Two-electron density-matrix bounds for SbO⁺, (6e, 6o)

The bond length is set to 1.78 Å. H is the Coulomb Hamiltonian of 6 electrons in the 6 natural orbitals of a ¹A₁ CASSCF/def2-TZVP (core potential on Sb) solution, with 12 inner orbitals (7 a₁, 1 a₂, 2 b₁, 2 b₂) kept full. This finite model is defined by its integrals in double precision, and its lower bounds say nothing about the continuum.

Orbitals (C2v labels; main atomic weights):
1 (a₁): σ; O 2p 72%, Sb 5p 23%
2 (b₁), 3 (b₂): π; O 2p 76%, Sb 5p 22%
4 (b₁), 5 (b₂): π*; Sb 5p 62%, O 2p 22%, non-valence 16%
6 (a₁): σ*; Sb 5p 48%, O 2p 17%, non-valence 22%

The determinant Φ with occupations |222000⟩ lies at −313.8033 hartree. E is H's lowest singlet eigenvalue, in millihartree (mEh) from there, and −E will be called the correlation energy. How closely does each positivity condition bound E, and what does it forbid?

Energy bounds are rounded outwards (lower ones down, upper ones up). The gaps and percentages that follow come from the printed numbers, and are rounded down where marked ≥.

⟨H⟩ is linear in the one- and two-electron density matrices (the moments), so its minimum under conditions that every state obeys is a lower bound, here certified in interval arithmetic. The minimizing moments are called the optimum. With annihilators a, occupations n = a†a and their total N, ⟨B†B⟩ ≥ 0 for any linear combination B of monomials aa (D), a†a† (Q) or a†a (G). For aaa (T1) or a†aa (T2), the three-electron terms cancel in ⟨B†B + BB†⟩ ≥ 0. The moments are spin-invariant, and obey the sum rules ⟨X(N − 6)⟩ = ⟨XS_z⟩ = 0 for X = 1 or a†a. So the 6 electrons form 6 singlet and 9 triplet pairs, as do the 6 holes. The 120 distinct moments fill blocks of these sizes.
operators | A₁ | A₂ | B₁ | B₂
D, Q, spin 0 | 9 | 4 | 4 | 4
D, Q, spin 1 | 3 | 4 | 4 | 4
G, spin 0 | 12 | 8 | 8 | 8
G, spin 1 | 12 | 8 | 8 | 8
T1, spin 1/2 | 18 | 16 | 18 | 18
T1, spin 3/2 | 4 | 8 | 4 | 4
T2, spin 1/2 | 56 | 48 | 56 | 56
T2, spin 3/2 | 22 | 24 | 22 | 22

H couples Φ by V = 264 mEh to a function with occupations |211110⟩ that lies Δ = 1101 above it, so those two alone reach about Δ/2 − √(V² + Δ²/4) = −60. Full CI (55 ¹A₁ functions) gives a state Ψ with the leading weights |222000⟩ 0.908, |211110⟩ 0.021, |202200⟩ 0.017, |220020⟩ 0.017, |112101⟩ 0.012, |121011⟩ 0.012 and occupations 1.957, 1.923, 1.923, 0.076, 0.076, 0.043. Ψ proves E ≤ −157.529 and is numerically exact, so a lower bound's gap to that is its own slack. Among cheaper upper bounds, CISD (19 functions) gives −141.5, CISDT (36 functions) gives −143.9 and CISDTQ (51 functions) gives −156.44.

In the ladder, Pauli caps each spin orbital at one electron. An eigenvalue is the least value of a condition's mean square over B with coefficients of norm 1, and the last column has those below −10⁻⁵ of the next two conditions, at each optimum.
conditions | E ≥ | gap | gap over −E | seconds | eigenvalues
D | −1179 | 1021.471 | 648% | 0.02 | Q −0.99, G −2.7
D+Pauli | −1138 | 980.471 | 622% | 0.02 | Q −0.78, G −2.3
DQ | −1018 | 860.471 | 546% | 0.02 | G −1.5, T1 −0.36
DG | −167.33 | 9.801 | 6.2% | 0.03 | Q −0.041, T1 −0.030
DQG | −163.70 | 6.171 | 3.9% | 0.04 | T1 −0.0012, T2 −0.0044
DQG+T1 | −162.84 | 5.311 | 3.4% | 0.08 | T2 −0.0036
DQG+T2 | −158.940 | 1.411 | 0.90% | 0.2 | –
DQG+T1+T2 | −158.940 | 1.411 | 0.90% | 0.3 | –

D alone lets orbital 1 [σ] hold 2.48 electrons, and Pauli closes 4.0% of the D gap.

The D+Pauli optimum violates Q, for example on orbitals 1 [σ] and 3 [π]. Take B₁ = a†₃↑a†₃↓ and B₂ = a†₁↑a†₁↓.
rounded mean of | Ψ | D+Pauli
B₁†B₁ = (1−n₃↑)(1−n₃↓) = 1 − n₃↑ − n₃↓ + n₃↑n₃↓ | 0.021 | 0.967
B₂†B₂ = (1−n₁↑)(1−n₁↓) = 1 − n₁↑ − n₁↓ + n₁↑n₁↓ | 0.008 | 0.948
B₁†B₂ = a₃↓a₃↑a†₁↑a†₁↓ = a†₁↑a†₁↓a₃↓a₃↑ | 0.003 | −1.626
In the last column the cross term's size exceeds the Cauchy–Schwarz limit √(0.967×0.948) = 0.957. For B = B₁ + B₂, ⟨B†B⟩ = 0.967 + 0.948 − 2×1.626 = −1.337, against 0.035 in Ψ. In all, Q closes 12% of the D+Pauli gap. Imposing this 2×2 block alone gives E ≥ −1135, or 2.5% of the gain from Q. All of Q on these 2 orbitals gives E ≥ −1133, or 4.2% of that gain.

The DQ optimum violates G, for example on orbitals 1 [σ], 2 [π], 4 [π*] and 6 [σ*]. Take B₁ = a†₆↓a₁↓, B₂ = a†₄↑a₂↑ and B₃ = a†₁↑a₆↑.
rounded mean of | Ψ | DQ
B₁†B₁ = n₁↓(1−n₆↓) = n₁↓ − n₁↓n₆↓ | 0.977 | 0.801
B₂†B₂ = n₂↑(1−n₄↑) = n₂↑ − n₂↑n₄↑ | 0.960 | 0.799
B₃†B₃ = (1−n₁↑)n₆↑ = n₆↑ − n₁↑n₆↑ | 0.020 | 0.199
B₁†B₂ = a†₁↓a₆↓a†₄↑a₂↑ = −a†₁↓a†₄↑a₆↓a₂↑ | 0.016 | 0.004
B₁†B₃ = a†₁↓a₆↓a†₁↑a₆↑ = a†₁↑a†₁↓a₆↓a₆↑ | −0.083 | −0.403
B₂†B₃ = a†₂↑a₄↑a†₁↑a₆↑ = −a†₁↑a†₂↑a₆↑a₄↑ | −0.045 | −0.396
For B = B₁ + B₂ + 2B₃, the last column gives ⟨B†B⟩ = 0.801 + 0.799 + 4×0.199 + 2×0.004 − 4×0.403 − 4×0.396 = −0.792, against 1.537 in Ψ. In all, G closes 99.3% of the DQ gap. Imposing this 3×3 block alone gives E ≥ −993, or 2.9% of the gain from G. All of G on these 4 orbitals gives E ≥ −705, or 37% of that gain.

The DG optimum violates Q, for example on orbitals 2 [π] and 4 [π*]. Take B₁ = a†₄↑a†₄↓ and B₂ = a†₂↑a†₂↓.
rounded mean of | Ψ | DG
B₁†B₁ = (1−n₄↑)(1−n₄↓) = 1 − n₄↑ − n₄↓ + n₄↑n₄↓ | 0.9441 | 0.9441
B₂†B₂ = (1−n₂↑)(1−n₂↓) = 1 − n₂↑ − n₂↓ + n₂↑n₂↓ | 0.0206 | 0.0208
B₁†B₂ = a₄↓a₄↑a†₂↑a†₂↓ = a†₂↑a†₂↓a₄↓a₄↑ | −0.1334 | −0.1534
In the last column the cross term's size exceeds the Cauchy–Schwarz limit √(0.9441×0.0208) = 0.1401. For B = B₁ + 5B₂, ⟨B†B⟩ = 0.9441 + 25×0.0208 − 10×0.1534 = −0.0699, against 0.1251 in Ψ. In all, Q closes 37% of the DG gap. Imposing this 2×2 block alone gives E ≥ −167.16, or 4.7% of the gain from Q. All of Q on these 2 orbitals gives E ≥ −167.07, or 7.2% of that gain.

The DQG optimum violates T1, for example on orbitals 1 [σ], 2, 3 [π], 5 [π*] and 6 [σ*]. Take B₁ = a₅↑a₃↑a₂↑ and B₂ = a₆↑a₂↑a₁↑ (braces are anticommutators).
rounded mean of | Ψ | DQG
{B₁†, B₁} = n₂↑n₃↑n₅↑ + (1−n₂↑)(1−n₃↑)(1−n₅↑) = 1 − n₂↑ − n₃↑ − n₅↑ + n₂↑n₃↑ + n₂↑n₅↑ + n₃↑n₅↑ | 0.00068 | 0.00079
{B₂†, B₂} = n₁↑n₂↑n₆↑ + (1−n₁↑)(1−n₂↑)(1−n₆↑) | 0.00077 | 0.00030
{B₁†, B₂} = −[n₂↑ + (1−n₂↑)]a†₃↑a†₅↑a₆↑a₁↑ = −a†₃↑a†₅↑a₆↑a₁↑ | −0.00065 | −0.00083
In the last column the cross term's size exceeds the Cauchy–Schwarz limit √(0.00079×0.00030) = 0.00049. For B = B₁ + B₂, ⟨B†B + BB†⟩ = 0.00079 + 0.00030 − 2×0.00083 = −0.00057, against 0.00015 in Ψ. In all, T1 closes 14% of the DQG gap. Imposing this 2×2 block alone gives E ≥ −163.68, or 2.3% of the gain from T1. All of T1 on these 5 orbitals gives E ≥ −163.44, or 30% of that gain.

The DQG optimum violates T2, for example on orbitals 1 [σ], 3 [π], 4, 5 [π*] and 6 [σ*]. Take B₁ = a†₄↓a₅↑a₃↑ and B₂ = a†₄↓a₆↑a₁↑.
rounded mean of | Ψ | DQG
{B₁†, B₁} = n₃↑(1−n₄↓)n₅↑ + (1−n₃↑)n₄↓(1−n₅↑) = n₄↓ − n₃↑n₄↓ + n₃↑n₅↑ − n₄↓n₅↑ | 0.00123 | 0.00060
{B₂†, B₂} = n₁↑(1−n₄↓)n₆↑ + (1−n₁↑)n₄↓(1−n₆↑) | 0.00118 | 0.00036
{B₁†, B₂} = [(1−n₄↓) + n₄↓]a†₃↑a†₅↑a₆↑a₁↑ = a†₃↑a†₅↑a₆↑a₁↑ | 0.00065 | 0.00083
In the last column the cross term's size exceeds the Cauchy–Schwarz limit √(0.00060×0.00036) = 0.00046. For B = B₁ − B₂, ⟨B†B + BB†⟩ = 0.00060 + 0.00036 − 2×0.00083 = −0.00070, against 0.00111 in Ψ. In all, T2 closes 77% of the DQG gap. Imposing this 2×2 block alone gives E ≥ −163.68, or 0.4% of the gain from T2. All of T2 on these 5 orbitals gives E ≥ −163.37, or 6.9% of that gain.

T2 closes 73% of the DQG+T1 gap. Its eigenvalue −0.0036 at that optimum belongs to B = 0.57 n₅↑a₃↑ + 0.31 n₅↓a₃↑ − 0.31 a†₄↑a₅↑a₂↑ + 0.26 a†₅↓a₅↑a₃↓ + 0.23 n₄↑a₃↑ + …

The optima's moments, here and above, are uncertified. In this selection, n with no arrow counts both spins, and S is an orbital's spin.
rounded mean of | Ψ | DQG+T1+T2 | DQG+T1 | DQG | DQ
n₁ | 1.957 | 1.956 | 1.953 | 1.953 | 1.601
n₂, n₃ | 1.923 | 1.921 | 1.916 | 1.914 | 1.598
n₄, n₅ | 0.076 | 0.079 | 0.084 | 0.086 | 0.402
n₆ | 0.043 | 0.044 | 0.047 | 0.047 | 0.399
a†₄↑a†₄↓a₂↓a₂↑ | −0.133 | −0.136 | −0.142 | −0.145 | −0.393
a†₆↑a†₆↓a₁↓a₁↑ | −0.083 | −0.085 | −0.089 | −0.092 | −0.403
a†₅↑a†₅↓a₂↓a₂↑ | −0.016 | −0.016 | −0.015 | −0.010 | 0.003
S₂·S₄ | −0.022 | −0.021 | −0.024 | −0.022 | −0.010
S₁·S₆ | −0.017 | −0.017 | −0.019 | −0.018 | −0.002

So −158.940 ≤ E ≤ −157.529. CISD provably holds at least 141.5/163.70 ≥ 86.4% of the correlation energy by DQG, and 141.5/158.940 ≥ 89.0% by DQG+T1+T2.